Order of two Bloch levels at M in a hexagonal lattice with space group P6̄2c

A particle in the infinite continuum has H = −∇² + V, with

V = 0.4 C₁ + 0.8 C₂ + 0.8 C₃
C₁ = cos x + cos y + cos(x − y)
C₂ = [sin x − sin y − sin(x − y)] sin z
C₃ = [sin(2x − y) − sin(x − 2y) − sin(x + y)] cos 2z

The coordinates are the phases bᵢ·r of the cell's reciprocal basis, so ∇² = ∂x² + ∂x∂y + ∂y² + 0.25∂z², with energies in units of ħ²b₁²/2m. Reciprocal vectors G = (h, j, l) have integer entries, and |G|² = h² + hj + j² + 0.25l².

At Bloch vector k = (1/2, 0, 0), sector A is even under (x, y, z) → (−x, −x + y, z + π) and (−x, −x + y, −z). Sector B is even under (x, y, −z + π), and odd under (−x, −x + y, z + π). Bound their lowest levels, E_A and E_B, and Δ = E_B − E_A.

Bounds and percentage ranges are rounded outwards (lower limits down, upper ones up), and each term in a sum's upper bound is rounded up. Percentages, and bounds on Δ for this V, come from the printed numbers.

Term by term V ≥ −(0.4×3 + 0.8×3 + 0.8×3) = −6, and subdividing the cell proves V ≥ v = −2.68.

Sector A has symmetrized waves of kinetic energy 0.25, 0.5, 0.75, …, of which ten are needed.

function | kinetic energy t | mean square
f₁ = cos(x/2) | 0.25 | 1/2
f₂ = sin(x/2) sin z | 0.5 | 1/4
f₃ = cos(x/2 − y) | 0.75 | 1/2
f₄ = cos(3x/2 − y) + cos(x/2 + y) | 1.75 | 1
f₅ = sin(3x/2 − y) sin z + sin(x/2 + y) sin z | 2 | 1/2
f₆ = cos(3x/2) | 2.25 | 1/2
f₇ = sin(3x/2) sin z | 2.5 | 1/4
f₈ = sin(3x/2 − y) cos 2z − sin(x/2 + y) cos 2z | 2.75 | 1/2
f₉ = sin(3x/2 − 2y) cos 2z + sin(x/2 − 2y) cos 2z | 4.25 | 1/2
f₁₀ = sin(5x/2 − y) cos 2z − sin(3x/2 + y) cos 2z | 5.75 | 1/2

C₁f₁ = (1/2) f₁ + f₃ + (1/2) f₄ + (1/2) f₆
C₂f₁ = (1/2) f₂ − (1/2) f₅ + (1/2) f₇
C₃f₁ = (1/2) f₈ − (1/2) f₉ + (1/2) f₁₀
Vf₁ = 0.2 f₁ + 0.4 f₂ + 0.4 f₃ + 0.2 f₄ − 0.4 f₅ + 0.2 f₆ + 0.4 f₇ + 0.4 f₈ − 0.4 f₉ + 0.4 f₁₀

So f₁ has energy θ = 0.25 + 0.2 = 0.45, and squared couplings (after normalization) w₂ = 0.4²/2 = 0.08, w₃ = 0.4² = 0.16, w₄ = 0.2²×2 = 0.08, w₅ = 0.4² = 0.16, w₆ = 0.2² = 0.04, w₇ = 0.4²/2 = 0.08, w₈ = 0.4² = 0.16, w₉ = 0.4² = 0.16 and w₁₀ = 0.4² = 0.16. Orthogonal to f₁, H ≥ t + v ≥ 0.5 − 2.68 = −2.18. By the Schur complement, any E below −2.18 with Σ w/(t + v − E) ≤ θ − E is a lower bound. At E = −2.23 the sum is 0.08/0.05 + 0.16/0.3 + 0.08/1.3 + 0.16/1.55 + 0.04/1.8 + 0.08/2.05 + 0.16/2.3 + 0.16/3.8 + 0.16/5.3 ≤ 1.600 + 0.534 + 0.062 + 0.104 + 0.023 + 0.040 + 0.070 + 0.043 + 0.031 = 2.507, and θ − E = 2.68, so E_A ≥ −2.23. Temple's inequality gives nothing from f₁, since −2.18, the bound on the sector's second level, doesn't exceed θ. V averages −0.2 in f₂, so f₁ + u f₂ has energy (0.45 + 0.4 u + 0.15 u²)/(1 + 0.5 u²), and u = −1.8 gives E_A ≤ 0.09.

Sector B starts at t = 0.25, 0.5, 1, …, of which ten are needed.

function | t | mean square
g₁ = sin(x/2) | 0.25 | 1/2
g₂ = cos(x/2) sin z | 0.5 | 1/4
g₃ = cos(x/2 − y) sin z | 1 | 1/4
g₄ = sin(3x/2 − y) + sin(x/2 + y) | 1.75 | 1
g₅ = cos(3x/2 − y) sin z + cos(x/2 + y) sin z | 2 | 1/2
g₆ = sin(3x/2) | 2.25 | 1/2
g₇ = cos(3x/2) sin z | 2.5 | 1/4
g₈ = cos(3x/2 − y) cos 2z − cos(x/2 + y) cos 2z | 2.75 | 1/2
g₉ = cos(3x/2 − 2y) cos 2z − cos(x/2 − 2y) cos 2z | 4.25 | 1/2
g₁₀ = cos(5x/2 − y) cos 2z − cos(3x/2 + y) cos 2z | 5.75 | 1/2

C₁g₁ = −(1/2) g₁ + (1/2) g₄ + (1/2) g₆
C₂g₁ = (1/2) g₂ − g₃ + (1/2) g₅ − (1/2) g₇
C₃g₁ = (1/2) g₈ + (1/2) g₉ − (1/2) g₁₀
Vg₁ = −0.2 g₁ + 0.4 g₂ − 0.8 g₃ + 0.2 g₄ + 0.4 g₅ + 0.2 g₆ − 0.4 g₇ + 0.4 g₈ + 0.4 g₉ − 0.4 g₁₀

Here θ = 0.25 − 0.2 = 0.05, and w₂ = 0.4²/2 = 0.08, w₃ = 0.8²/2 = 0.32, w₄ = 0.2²×2 = 0.08, w₅ = 0.4² = 0.16, w₆ = 0.2² = 0.04, w₇ = 0.4²/2 = 0.08, w₈ = 0.4² = 0.16, w₉ = 0.4² = 0.16 and w₁₀ = 0.4² = 0.16. E must stay below 0.5 − 2.68 = −2.18. At E = −2.24 the sum is 0.08/0.06 + 0.32/0.56 + 0.08/1.31 + 0.16/1.56 + 0.04/1.81 + 0.08/2.06 + 0.16/2.31 + 0.16/3.81 + 0.16/5.31 ≤ 1.334 + 0.572 + 0.062 + 0.103 + 0.023 + 0.039 + 0.070 + 0.042 + 0.031 = 2.276, and θ − E = 2.29, so E_B ≥ −2.24. Temple fails, as −2.18 ≤ θ. V averages 0 in g₃, so g₁ + u g₃ has energy (0.05 − 0.8 u + 0.5 u²)/(1 + 0.5 u²), and u = 0.66 gives E_B ≤ −0.21.

So far −2.33 ≤ Δ ≤ 2.02, which leaves the order open. Now let P project on a sector's n functions of least kinetic energy, listed above or not. Ritz's upper bound ignores the rest. Schur's lower bound keeps the couplings to them, but lowers V to −2.68 among them. Aronszajn's lowers W = V + 2.68 ≥ 0 to WP(PWP)⁻¹PW, and also bounds the second level, which Temple's inequality needs.

sector | n | Ritz (upper) | Schur | Aronszajn | Temple | (upper − best lower)/splitting | time
A | 1 | 0.45 | −2.23 | −2.19 | no bound | 1.8×10⁴% | 4 ms
A | 4 | −0.35 | −1.57 | −1.45 | no bound | 7671% | 5 ms
A | 9 | −0.46 | −1.43 | −1.17 | no bound | 4951% | 5 ms
A | 21 | −0.761 | −0.853 | −0.842 | −1.176 | 565% | 7 ms
A | 47 | −0.802 | −0.822 | −0.820 | −0.922 | 126% | 14 ms
A | 104 | −0.81491 | −0.81593 | −0.81589 | −0.82671 | 6.8% | 35 ms
A | 236 | −0.8157327 | −0.8157412 | −0.8157411 | −0.8159179 | 0.059% | 0.1 s
B | 1 | 0.05 | −2.24 | −2.19 | no bound | 1.6×10⁴% | 4 ms
B | 4 | −0.39 | −1.67 | −1.47 | no bound | 7531% | 5 ms
B | 9 | −0.62 | −1.14 | −1.00 | −12.44 | 2650% | 5 ms
B | 21 | −0.769 | −0.873 | −0.860 | −1.184 | 635% | 7 ms
B | 47 | −0.819 | −0.835 | −0.834 | −0.914 | 105% | 13 ms
B | 105 | −0.82935 | −0.83025 | −0.83021 | −0.83932 | 6.0% | 38 ms
B | 232 | −0.8300721 | −0.8300821 | −0.8300819 | −0.8302735 | 0.068% | 0.1 s

Hence −0.0143492 ≤ Δ ≤ −0.0143310, and B is lower. The table's percentages take the splitting as 0.0143401. Among all the levels at this k (uncertified), E_A is band 2 and E_B is band 1.

First-order perturbation theory gives Δ = −0.4. Second order gives 0.45 − 0.08/0.25 − 0.16/0.5 − 0.08/1.5 − 0.16/1.75 − 0.04/2 − 0.08/2.25 − 0.16/2.5 − 0.16/4 − 0.16/5.5 ≈ −0.5234 for A, which is provably too high, by 2037% to 2040% of |Δ|. For B it gives 0.05 − 0.08/0.25 − 0.32/0.75 − 0.08/1.5 − 0.16/1.75 − 0.04/2 − 0.08/2.25 − 0.16/2.5 − 0.16/4 − 0.16/5.5 ≈ −1.0301, which is provably too low, by 1393% to 1396% of |Δ|.

With λV in place of V, the two unrounded second-order sums predict Δ ≈ −0.4 λ − 0.1067 λ².

λ | predicted | certified Δ
−1 | 0.293 | [0.140, 0.141]
0.25 | −0.107 | [−0.0699, −0.0698]
0.5 | −0.227 | [−0.0491, −0.0490]
1 | −0.507 | [−0.0144, −0.0143]
2 | −1.23 | [−0.00183, −0.00159]
4 | −3.31 | [−0.0023, 0.0022]